Temple and Schur bounds for Mn₅ as a cubane with a dangling site

Sites 1, 2, 3, 4 are Mn³⁺ (s = 2); site 5 is Mn²⁺ (s = 5/2). H = Σ J Sᵢ·Sⱼ over 7 bonds (model values, cm⁻¹):
J = 11 on 4–5
J = 6 on 2–4, 3–4
J = 5 on 1–4
J = −5 on 1–2
J = −4 on 1–3, 2–3
Bound E(S), the lowest energy of total spin S, and find the ground state's spin.

Bounds are rounded outwards (lower ones down, upper ones up), and the squared elements w and the terms of Schur's sum are rounded up. Errors and differences come from the printed numbers.

With S(…) summing spins, H is H₀ = −5 S₁·S₂ − 4 S(1,2)·S₃ + 6 S(1,2,3,5)·S₄ plus V = −S₁·S₄ + 5 S₄·S₅. If S(1,2), S(1,2,3) and S(1,2,3,5) have spins a, b and c, H₀ has Kambe's levels ε = −0.5 a(a+1) − 2 b(b+1) − 3 c(c+1) + 3 S(S+1) + 24. Piece by piece,
  −S₁·S₄ ≥ −2×2 = −4
  5 S₄·S₅ ≥ −5×2×(5/2 + 1) = −35
So V ≥ −4 − 35 = −39.

By Weyl, a sector's nth level is at least its nth ε − 39; ρ is this bound for n = 2. Its first Kambe state has ⟨H⟩ = η ≥ E, where each bond of V adds J × projection factors × the dot product of the groups it joins. V's squared elements w to other states follow from 6j symbols, and only nonzero ones are listed. Temple gives E ≥ η − Σw/(ρ − η) if η < ρ. The Schur complement gives E ≥ L if L < ρ and Σ w/(ε − 39 − L) ≤ η − L.

S = 13/2, 35 multiplets: (a, b, c) = (4, 6, 17/2) at ε = −166, (4, 6, 15/2) at −115, (4, 5, 15/2) at −91, (3, 5, 15/2) at −87, …
  η = −166 − 1×(4/17)×(−19) + 5×(5/17)×(−19) = −3221/17, between −189.471 and −189.47, and ρ = −154.
  To (4, 6, 15/2) at −115: w = (−1 − 3×5)²×195/578 < 86.37
  To (4, 5, 15/2) at −91: w < 0.5736
  To (3, 5, 15/2) at −87: w < 1.721
  Temple: E ≥ −189.471 − 88.6646/35.47 ≥ −191.98.
  Schur: L = −191.8 works, as 86.37/37.8 + 0.5736/61.8 + 1.721/65.8 ≤ 2.285 + 0.01 + 0.027 = 2.322 ≤ 2.329.

S = 11/2, 52 multiplets: (a, b, c) = (4, 6, 15/2) at ε = −154, (4, 5, 15/2) at −130, (3, 5, 15/2) at −126, (4, 6, 13/2) at −109, …
  η = −154 − 1×(194/765)×(−17) + 5×(61/255)×(−17) = −7651/45, between −170.023 and −170.022, and ρ = −169.
  To (4, 5, 15/2) at −130: w < 0.08396
  To (3, 5, 15/2) at −126: w < 0.2519
  To (4, 6, 13/2) at −109: w = (−1 − 3×5)²×8228/14175 < 148.6
  To (4, 5, 13/2) at −85: w < 0.5277
  To (3, 5, 13/2) at −81: w < 1.584
  Temple: E ≥ −170.023 − 151.04756/1.022 ≥ −317.82, worse than Weyl's −193.
  Schur: L = −175.51 works, as 0.08396/6.51 + 0.2519/10.51 + 148.6/27.51 + 0.5277/51.51 + 1.584/55.51 ≤ 0.013 + 0.024 + 5.402 + 0.011 + 0.029 = 5.479 ≤ 5.487.

S = 9/2, 67 multiplets: (a, b, c) = (4, 6, 13/2) at ε = −142, (4, 5, 13/2) at −118, (3, 5, 13/2) at −114, (4, 6, 11/2) at −103, …
  η = −142 − 1×(164/585)×(−15) + 5×(31/195)×(−15) = −5839/39, between −149.718 and −149.717, and ρ = −157.
  To (4, 5, 13/2) at −118: w < 0.1531
  To (3, 5, 13/2) at −114: w < 0.4591
  To (4, 6, 11/2) at −103: w = (−1 − 3×5)²×120/169 < 181.8
  To (4, 5, 11/2) at −79: w < 0.4842
  To (3, 5, 11/2) at −75: w < 1.453
  Temple fails, as η ≥ ρ.
  Schur: L = −159.99 works, as 0.1531/2.99 + 0.4591/6.99 + 181.8/17.99 + 0.4842/41.99 + 1.453/45.99 ≤ 0.052 + 0.066 + 10.106 + 0.012 + 0.032 = 10.268 ≤ 10.272.

Diagonalization certifies −190.85525 ≤ E(13/2) ≤ −190.85524. Errors from that upper end, relative to η − E ≈ −189.47 + 190.85524 = 1.38524, with Schur and Ritz keeping the lowest Kambe states exactly:
  Weyl: ≥ −205 (1021%)
  Temple: ≥ −191.98 (81%)
  1 state: ≥ −191.8 (68%), ≤ −189.47 (100%)
  2 states: ≥ −190.885 (2.1%), ≤ −190.781 (5.4%)
  3 states: ≥ −190.883 (2.0%), ≤ −190.788 (4.9%)
  5 states: ≥ −190.85605 (0.058%), ≤ −190.8525 (0.20%)
  9 states: ≥ −190.85527 (<0.01%), ≤ −190.85517 (<0.01%)
Second-order perturbation theory, −189.47 − 86.37/51 − 0.5736/75 − 1.721/79 ≈ −191.19, is too low by 24% of η − E.

For other spins Weyl gives E(7/2) ≥ −169 from (4, 6, 11/2), E(15/2) ≥ −160 from (4, 6, 17/2), E(5/2) ≥ −157 from (4, 6, 9/2), and no less for the rest. So S = 13/2 is lowest, by between −175.51 + 190.85524 = 15.34524 and −170.022 + 190.85525 = 20.83325 cm⁻¹.